A moment hierarchy for spins 1 on a polyhedron of 20 triangles and 4 hexagons

All 20 sites have spin s = 1. H = Σ J Sᵢ·Sⱼ over 42 bonds:
J = 1 on the path 1–2–…–20, 1–3, 1–9, 2–4, 2–5, 3–17, 4–15, 4–17, 5–14, 5–15, 6–8, 7–10, 7–12, 8–10, 9–11, 9–19, 10–12, 11–19, 11–20, 12–20, 13–16, 14–16, 15–17, 18–20
It has 3.5×10⁹ states and 8 site symmetries. Enclose its ground-state energy E₀.

Bounds are rounded outwards (lower ones down, upper ones up). Gaps and percentages come from the printed bounds.

Luttinger–Tisza. As a matrix, J + diag(μ) ⪰ 0 for μ = 2.23 on {1,4,6,10,11,13,15,18}, 2.27 on {2,3,7,8,14,16,19,20} and 2.58 on {5,9,12,17}. Then H + ½Σ μSᵢ² is a sum of squares, and E₀ ≥ −½Σ μ s(s+1) = −½(8×2.23×2 + 8×2.27×2 + 4×2.58×2) ≥ −46.320. With s² instead, unentangled states have ⟨H⟩ ≥ −23.160.

Or split H into solvable pieces and their symmetry images, and add up the minima. S(A) sums the spins on the sites A:
  0.5 S₁·S(2,3,9) ≥ −0.5×1×(3 + 1) = −2; likewise S₆·S(5,7,8), S₁₃·S(12,14,16) and S₁₈·S(17,19,20)
  0.5 S₅·S(2,6,14) ≥ −0.5×1×(3 + 1) = −2; likewise S₉·S(1,8,19), S₁₂·S(7,13,20) and S₁₇·S(3,16,18)
  0.25 S(1,2,3)² ≥ 0; likewise S(6,7,8)², S(13,14,16)² and S(18,19,20)²
  0.25 S(2,3,4)² ≥ 0; likewise S(7,8,10)², S(11,19,20)² and S(14,15,16)²
  0.25 S(2,4,5)² ≥ 0 [8 images]
  0.25 S(4,5,15)² ≥ 0; likewise S(4,15,17)², S(9,10,11)² and S(10,11,12)²
Pairs in several pieces get their full J: 2×0.5 = 1 on 1–2, 1–9, 2–3, 2–4, 2–5, 4–5, 4–15 (and pairs equivalent by symmetry). Subtract the squares' s(s+1) terms, 15×2 = 30. So E₀ ≥ −4×2 − 4×2 − 30 = −46. Luttinger–Tisza's optimum would make 0.5 S₅·S(2,6,14) ≈ −2.58, below its minimum.

Singlets on 1–9, 2–3, 4–15, 5–14, 6–8, 7–12, 10–11, 13–16, 17–18, 19–20 give E₀ ≤ −10×2 = −20.

Matrix-product states of spin 0 keeping 10, 30, 100 and 300 multiplets (24 s) certify E₀ ≤ −29.765, −30.762, −31.037 and −31.073. From below, minimize ⟨H⟩ over moments that obey ⟨O†O⟩ ≥ 0 for O in a growing span of operators, and two commutator conditions that any ground state meets. Quadratics are Sᵢ·Sⱼ, Sᵢ×Sⱼ and the symmetric traceless tensors SᵢᵃSⱼᵇ (also with i = j). Gaps are relative to the best trial energy, −31.073:
  the identity and the 20 spins, which is Luttinger–Tisza with the best μ (33 moments, <0.1 s): E₀ ≥ −46.246, gap 49%
  + quadratics on the 42 bonds (478 moments, 0.2 s): E₀ ≥ −33.239, gap 7.0%
  + quadratics on 100 pairs within distance 2 (1637 moments, 3 s): E₀ ≥ −32.826, gap 5.6%
  + quadratics on all 190 pairs (2441 moments, 17 s): E₀ ≥ −32.641, gap 5.0%
  + ⟨[H, Sᵢ·Sⱼ×Sₖ]⟩ = 0 (2441 moments, 17 s): E₀ ≥ −32.597, gap 4.9%
  + ⟨[O†, [H, O]]⟩ ≥ 0 (2441 moments, 50 s): E₀ ≥ −32.387, gap 4.2%
So −1.6194 ≤ E₀/20 ≤ −1.5536. Entanglement gains at least −23.16 + 31.073 = 7.913, and the enclosure's width, 1.314, is 17% of that.

The quadratics gain 13.605 in reaching −32.641. That bound falls to −33.886 (9% of the gain lost) without Sᵢ·Sⱼ, falls to −38.978 (47% of the gain lost) without Sᵢ×Sⱼ and falls to −32.654 (under 1% of the gain lost) without the tensors.

Uncertified mean ⟨Sᵢ·Sⱼ⟩ in the last relaxation (trial state in brackets), for 52 of the 190 pairs:
  distance 1: −0.975 (−0.897) on 8 pairs like 1–2, −1.264 (−1.275) on 4 pairs like 1–9, −0.229 (−0.240) on 4 pairs like 2–3, −0.809 (−0.829) on 8 pairs like 2–4, −1.029 (−0.990) on 8 pairs like 2–5, −0.162 (−0.082) on 8 pairs like 4–5, −1.310 (−1.318) on 2 pairs like 4–15
  distance 2: 0.777 (0.802) on 4 pairs like 1–4
  distance 3: −0.203 (−0.114) on 4 pairs like 1–6
  distance 4: −0.391 (−0.566) on 2 pairs like 1–13
The pieces' gap of 48% arises as the trial state's unrounded correlations give 0.5 S₁·S(2,3,9) ≈ −1.53 against −2, 0.5 S₅·S(2,6,14) ≈ −1.63 against −2, 0.25 S(1,2,3)² ≈ 0.48 against 0, 0.25 S(2,3,4)² ≈ 0.55 against 0, 0.25 S(2,4,5)² ≈ 0.55 against 0 and 0.25 S(4,5,15)² ≈ 0.76 against 0.

With ⟨H⟩ at most the trial energy, quadratics and commutators certify that in any ground state ⟨Sᵢ·Sⱼ⟩, averaged over the 8 pairs like 4–5, is in [−0.757, 0.161], which leaves its sign open. Likewise S(S+1) ≤ 8.6, so the total spin is at most 2.